The mixture A₄B₂C in a three-dimensional trap, with Coulomb forces

Four bosons A of mass 1, two bosons B of mass 6 and one particle C of mass 1 move in ℝ³, each with p²/2m + ½mx² (ħ = ω = 1). A pair at distance r has V = 1/r for AA, V = 0.5/r for AB, V = 1.5/r for AC, V = 0.25/r for BB and V = 0.75/r for BC. E is the ground-state energy.

Bounds, including those on the pairs' levels, are rounded outwards (lower ones down, upper ones up). The gap and its percentage come from the printed numbers.

The total mass is 4 + 12 + 1 = 17. Post's identity makes H − 3/2 a sum of pair terms ½wp² + ½kr² + V, with k = mm′/17 and w = (m + m′)²/(17mm′). Bazley's projection certifies their levels.
pair | number | k | w | √(wk) | first order | level ≥
AA | 6 | 1/17 | 4/17 | 0.11765 | 0.1765 + 0.7979 | 0.6890
AB | 8 | 6/17 | 49/102 | 0.41176 | 0.6176 + 0.5223 | 1.0746
AC | 4 | 1/17 | 4/17 | 0.11765 | 0.1765 + 1.1968 | 0.8691
BB | 1 | 36/17 | 4/17 | 0.70588 | 1.0588 + 0.4886 | 1.5107
BC | 2 | 6/17 | 49/102 | 0.41176 | 0.6176 + 0.7835 | 1.2675
So E ≥ 1.5 + 6 × 0.6890 + 8 × 1.0746 + 4 × 0.8691 + 1.5107 + 2 × 1.2675 = 21.7529.

The internal kinetic energy of A₄ and B₂ can be reshared, since any normalized mix of pᵢ − P/N, pⱼ − P′/N′ and two species' relative momentum is conjugate to r, with P and P′ their total momenta. A share s from N bosons of total mass M gives like pairs w = 4s/M, and n unlike pairs √w = Σ√(s(N − 1)²/Mn) + √((M + M′)²/17MM′n). A gives 0.17 (was 4/17) to AA, 0.788 (was 12/17) to AB and 0.042 (was 1/17) to AC; B gives 0.207 (was 4/17) to AB, 0.749 (was 12/17) to BB and 0.044 (was 1/17) to BC (0.82 s to optimize).
pair | w, rounded down | √(wk) | first order | level ≥
AA | 0.17 × 1 ≥ 0.17000 | 0.1000 | 0.1500 + 0.8654 | 0.6726
AB | [√(0.788 × 9/32) + √(0.207 × 1/96) + √(2/51)]² ≥ 0.51156 | 0.4249 | 0.6374 + 0.5142 | 1.0896
AC | [√(0.042 × 9/16) + √(25/272)]² ≥ 0.20873 | 0.1108 | 0.1662 + 1.2332 | 0.8628
BB | 0.749 × 1/3 ≥ 0.24966 | 0.7271 | 1.0907 + 0.4814 | 1.5373
BC | [√(0.044 × 1/24) + √(169/408)]² ≥ 0.47116 | 0.4078 | 0.6117 + 0.7873 | 1.2633
Now E ≥ 1.5 + 6 × 0.6726 + 8 × 1.0896 + 4 × 0.8628 + 1.5373 + 2 × 1.2633 = 21.7675.

From above take exp(−½Σar²), with a = −0.0083 for AA, 0.28 for AB, −0.03 for AC, 1.7 for BB and 0.27 for BC. A pair has ⟨r²⟩ = (3/2)R and ⟨1/r⟩ = 2/√(πR), where R is its resistance in a network of conductances a. Modes within A have stiffness −4 × 0.0083 + 2 × 0.28 − 1 × 0.03 = 0.4968 and within B have stiffness 4 × 0.28 + 2 × 1.7 + 1 × 0.27 = 4.79. Energies are rounded up.
pair | R | (3/4)a(1/m + 1/m′) | (3/4)kR | ⟨V⟩ | all such pairs
AA | 2/0.4968 ≈ 4.026 | −0.0124 | 0.1777 | 0.5624 | 4.3662
AB | (3/4)/0.4968 + (1/2)/4.79 + 1/2.0857 ≈ 2.0935 | 0.2450 | 0.5542 | 0.3900 | 9.5136
AC | (3/4)/0.4968 + 1/0.3151 ≈ 4.683 | −0.0450 | 0.2067 | 0.7822 | 3.7756
BB | 2/4.79 ≈ 0.41754 | 0.4250 | 0.6632 | 0.4366 | 1.5248
BC | (1/2)/4.79 + 1/0.4132 ≈ 2.5245 | 0.2363 | 0.6683 | 0.5327 | 2.8746
With the centre of mass, E ≤ 23.5548.

So 21.7675 ≤ E ≤ 23.5548. The gap 1.7873 is 16% of the trial state's Σ|⟨V⟩| = 11.1, and resharing gained little. Gaussians of the unrounded widths overshoot the reshared levels by totals of 0.5950 for AA, 0.3029 for AB, 0.6381 for AC, 0.0110 for BB and 0.1554 for BC, leaving 0.0849 for the trial state's extra kinetic energy and rounding.

Scaling every V gives:
V for AB | A's share to AB | Post | reshared | upper
0.1/r | 0.805 | 13.323 | 13.345 | 13.512
2/r | 0.733 | 43.230 | 43.232 | 50.511